Handy–Bessis bounds for the potential −x³ − 3x² − x on 0 < x < 2

A particle is held in 0 < x < 2 by hard walls, where ψ = 0. It has H = ½p² + V, with V = −x³ − 3x² − x and ħ = m = 1. Bound the lowest level, E₀.

Bounds, including derived ones, are rounded outwards (lower ones down, upper ones up). Widths and widening factors come from the printed numbers.

The lowest state has no node, so μₜ = ∫xᵗψ dx are the moments of a positive measure. For a test function h, (H − E)h = R with
  R = −0.5h″ + (−x³ − 3x² − x − E)h.
At E = E₀, ∫Rψ dx = −σ₋h(0) − σ₊h(2), where σ₋ = 0.5|ψ′| at x = 0 and σ₊ = 0.5|ψ′| at x = 2. Taking h = xᵗ gives
  −μₜ₊₃ − 3μₜ₊₂ − μₜ₊₁ − Eμₜ − 0.5t(t − 1)μₜ₋₂ + σ₋δₜ₀ + σ₊·2ᵗ = 0
With μ₀ = 1, in terms of E, μ₁, μ₂, μ₃ and μ₄,
  σ₊ = 0.5Eμ₁ + 0.5μ₂ + 1.5μ₃ + 0.5μ₄
  σ₋ = E + μ₁ − 0.5Eμ₁ + 2.5μ₂ − 0.5μ₃ − 0.5μ₄
  μ₅ = −1 + 2Eμ₁ + 2μ₂ − Eμ₂ + 5μ₃ − μ₄
  μ₆ = 3 − 3μ₁ − 2Eμ₁ − 2μ₂ + 3Eμ₂ − 3μ₃ − Eμ₃ + 6μ₄

Their Hankel matrix must be positive, also when weighted by 2x − x². For instance,
  μ₃μ₅ − μ₄² = −μ₃ + 2Eμ₁μ₃ + 2μ₂μ₃ − Eμ₂μ₃ + 5μ₃² − μ₃μ₄ − μ₄² ≥ 0
Where that fails, some h has R > 0 and is not negative at a wall, which the integral above forbids at E₀. At E = −11,
  h = −x³ + 4x² − 5.2x + 2.42
  h″ = −6x + 8
  R = x⁶ − x⁵ − 5.8x⁴ − 1.82x³ + 41.94x² − 56.62x + 22.62
R is positive for 0 < x < 2, with minimum 0.12 at x ≈ 1.72. As h > 0 too, the local energy E + R/h exceeds E, and E₀ > −11 (Barta).
At E = −10,
  h = −x⁵ − 20x⁴ + 70x³ − 60x² + 14x + 5
  h″ = −20x³ − 240x² + 420x − 120
  R = x⁸ + 23x⁷ − 9x⁶ − 140x⁵ − 104x⁴ + 723x³ − 509x² − 75x + 110
R is positive for 0 < x < 2, with minimum 3.4 at x ≈ 1.69. Also h > 0, so E₀ > −10.
At E = −7.9,
  h = −x⁷ + 6x⁶ − 12.5x⁵ + 9.7x⁴ + 0.62x³ − 5x² + 1.876x + 0.0885
  h″ = −42x⁵ + 180x⁴ − 250x³ + 116.4x² + 3.72x − 10
  R = x¹⁰ − 3x⁹ − 4.5x⁸ + 13.9x⁷ + 30.18x⁶ − 84.31x⁵ − 0.866x⁴ + 129.1815x³ − 99.8415x² + 12.8719x + 5.69915
R is positive for 0 < x < 2, with minimum 0.0031 at x ≈ 1.48. Here h(0) = 0.0885 and h(2) = 0.0005, and h changes sign at x ≈ 0.723 and just inside the wall. Kept only where h < 0, so that hR < 0, the test function is a trial state of energy below E, so E₀ < −7.9.
The table has the best bounds found as more moments are used, each with an exactly checked h. Diagonalization guides the search for E. The interval's width is relative to the first excitation energy, E₁ − E₀ ≈ 7.27.

moments up to | matrix size | E₀ | width | seconds
x⁴ | 3 | ≥ −22.1 | — | 0.05
x⁶ | 4 | ≥ −10.0 | — | 0.05
x⁸ | 5 | [−9.4, −3.7] | 0.78 | 0.07
x¹⁰ | 6 | [−8.38, −8.00] | 0.052 | 0.05
x¹² | 7 | [−8.32, −8.16] | 0.022 | 0.05
x¹⁴ | 8 | [−8.2237, −8.2183] | 7.4×10⁻⁴ | 0.07
x¹⁶ | 9 | [−8.2218, −8.2196] | 3.0×10⁻⁴ | 0.09
x²⁰ | 11 | [−8.220920, −8.220905] | 2.1×10⁻⁶ | 0.2
x²⁴ | 13 | [−8.22091154, −8.22091147] | 9.6×10⁻⁹ | 0.3

With moments up to x¹⁰: leaving out the matrix weighted by 2x − x² widens the interval to [−9.2, −7.72], by a factor of 3.9.

Let E* be the lowest level for V = −x³ − 1.5x² − x. With test functions h,
  R = −0.5h″ + (−x³ − 1.5x² − x − E)h
  −μₜ₊₃ − 1.5μₜ₊₂ − μₜ₊₁ − Eμₜ − 0.5t(t − 1)μₜ₋₂ + σ₋δₜ₀ + σ₊·2ᵗ = 0
  σ₊ = 0.5Eμ₁ + 0.5μ₂ + 0.75μ₃ + 0.5μ₄
  σ₋ = E + μ₁ − 0.5Eμ₁ + μ₂ + 0.25μ₃ − 0.5μ₄
  μ₅ = −1 + 2Eμ₁ + 2μ₂ − Eμ₂ + 2μ₃ + 0.5μ₄
At E = −5,
  h = x⁷ − 6.4x⁶ + 15.8x⁵ − 20.14x⁴ + 14.8x³ − 5.63x² + 1.166x + 0.0285
  h″ = 42x⁵ − 192x⁴ + 316x³ − 241.68x² + 88.8x − 11.26
  R = −x¹⁰ + 4.9x⁹ − 7.2x⁸ + 7.84x⁷ − 32.39x⁶ + 61.57x⁵ − 12.221x⁴ − 80.1475x³ + 91.48125x² − 38.5985x + 5.7725
R is positive for 0 < x < 2, with minimum 0.0032 at x ≈ 1.65. Also h > 0, so E* > −5.
At E = −4.73,
  h = −x⁷ + 6x⁶ − 13x⁵ + 12.35x⁴ − 3.9x³ − 2.2x² + 1.196x + 0.01
  h″ = −42x⁵ + 180x⁴ − 260x³ + 148.2x² − 23.4x − 4.4
  R = x¹⁰ − 4.5x⁹ + 5x⁸ − 3.58x⁷ + 26.755x⁶ − 44.79x⁵ − 25.5805x⁴ + 111.949x³ − 85.717x² + 17.34708x + 2.2473
R is positive for 0 < x < 2, with minimum 0.0035 at x ≈ 1.45. Here h(0) = 0.01 and h(2) = 0.002, and h changes sign at x ≈ 0.527 and just inside the wall, so E* < −4.73.
Moments up to x²⁴ put E* in [−4.88901864, −4.88901862], and E* − E₀ in [3.33189283, 3.33189292].